Quantum free energy of an ion in a soft cubic cage at T = 1/2

With ħ and Boltzmann's constant 1, H = (p_x² + p_y² + p_z²)/2 + V on the whole of space, and V = −2x² − 2y² − 2z² + (x² + y² + z²)² + (1/2)x⁴ + (1/2)y⁴ + (1/2)z⁴. Bound F = −T ln Z, where Z = tr e^(−H/T).

Bounds are rounded outwards (lower ones down, upper ones up), and the gaps between them come from the printed numbers, unless stated otherwise.

Expanded, V = (3/2)x⁴ + 2x²y² + 2x²z² + (3/2)y⁴ + 2y²z² + (3/2)z⁴ − 2x² − 2y² − 2z².

Take a Gaussian state centred at 0 with covariances [2/7, 0, 0; 0, 2/7, 0; 0, 0, 2/7] in position and [1, 0, 0; 0, 1, 0; 0, 0, 1] in momentum. By Wick, ⟨x⁴⟩ = 12/49, ⟨x²y²⟩ = 4/49, ⟨x²z²⟩ = 4/49, ⟨y⁴⟩ = 12/49, ⟨y²z²⟩ = 4/49, ⟨z⁴⟩ = 12/49, ⟨x²⟩ = 2/7, ⟨y²⟩ = 2/7 and ⟨z²⟩ = 2/7, so ⟨H⟩ = 3/2 + 18/49 + 8/49 + 8/49 + 18/49 + 8/49 + 18/49 − 4/7 − 4/7 − 4/7 = 135/98. The covariances' product has eigenvalues (n + ½)² = 2/7, 2/7, 2/7, and those Bose occupations give the entropy S = Σ[(n + 1)ln(n + 1) − n ln n] ≈ 0.4540. Any state has ⟨H⟩ − TS ≥ F (Gibbs–Bogoliubov), so F ≤ 1.1506.

Oscillator states |n,m,l⟩ of frequencies 9/5, 9/5 and 9/5 have ⟨H⟩ = (25/36)n² + (50/81)nm + (50/81)nl + (25/36)m² + (50/81)ml + (25/36)l² + (1783/1620)n + (1783/1620)m + (1783/1620)l + 1283/1080, whose lowest values are 1.188, 2.983, 2.983, 2.983, 5.395, 5.395, 5.395. By Peierls's inequality their Boltzmann factors sum to at most Z, so all those with n, m, l ≤ 9 together give F ≤ 1.1479.

From below, V = x² + y² + z² − 27/14 + P with P = (x² + y² + z² − 9/7)² + (1/2)(x² − 3/7)² + (1/2)(y² − 3/7)² + (1/2)(z² − 3/7)² ≥ 0. Dropping P lowers every level, and leaves a harmonic well with floor −27/14 and ω² = 2, 2, 2. The floor plus Σ T ln(2 sinh(ω/2T)), about −1.92857 + 0.67664 + 0.67664 + 0.67664, gives F ≥ 0.1013.

Another split, picked for its gap in a larger basis, is V = (17/3)x² + (17/3)y² + (17/3)z² − 227/18 + P with P = (x² + y² + z² − 10/3)² + (1/2)(x² − 1)² + (1/2)(y² − 1)² + (1/2)(z² − 1)². Now keep P, and let Π project on the harmonic well's states of few quanta. The levels of ΠHΠ bound F from above. Replacing P by the smaller PΠ(ΠPΠ)⁻¹ΠP (Bazley–Fox) bounds it from below, and changes only finitely many harmonic levels, so the rest sum exactly. Gaps are relative to the estimated mean energy above V's minimum, Δ ≈ 2.12.
quanta | states | F ≥ | F ≤ | gap/Δ | time
1 | 4 | −1.955 | 2.013 | 187% | <0.01 s
2 | 10 | 0.349 | 1.149 | 38% | 0.01 s
3 | 20 | 0.945 | 1.099 | 7.3% | 0.01 s
4 | 35 | 1.016 | 1.027 | 0.52% | 0.02 s
6 | 84 | 1.0192 | 1.0214 | 0.10% | 0.08 s
8 | 165 | 1.01969 | 1.01984 | 0.0071% | 0.2 s
11 | 364 | 1.019724 | 1.019738 | 0.00066% | 1 s
14 | 680 | 1.0197264 | 1.0197270 | 2.8×10⁻⁵% | 4 s
With 20 states the first levels lie in [1.00, 1.16], [2.67, 2.75], [2.67, 2.75], [2.67, 2.75], [3.70, 5.57], [3.70, 5.57], [3.70, 5.57]. With the first split, 84 states would leave an unrounded gap of 1.7% of Δ. That split's harmonic bound beats the first row's lower bound.

These are the bounds on F over a range of temperatures, with each simple method's parameters chosen anew.
T | harmonic: F ≥ | 680 states | Gaussian: F ≤ | Peierls: F ≤
1 | −0.585 | [0.511, 0.512] | 0.730 | 0.684
1/2 | 0.101 | [1.019, 1.020] | 1.151 | 1.148
1/4 | 0.212 | [1.075, 1.076] | 1.191 | 1.190
1/8 | 0.217 | [1.076, 1.077] | 1.191 | 1.188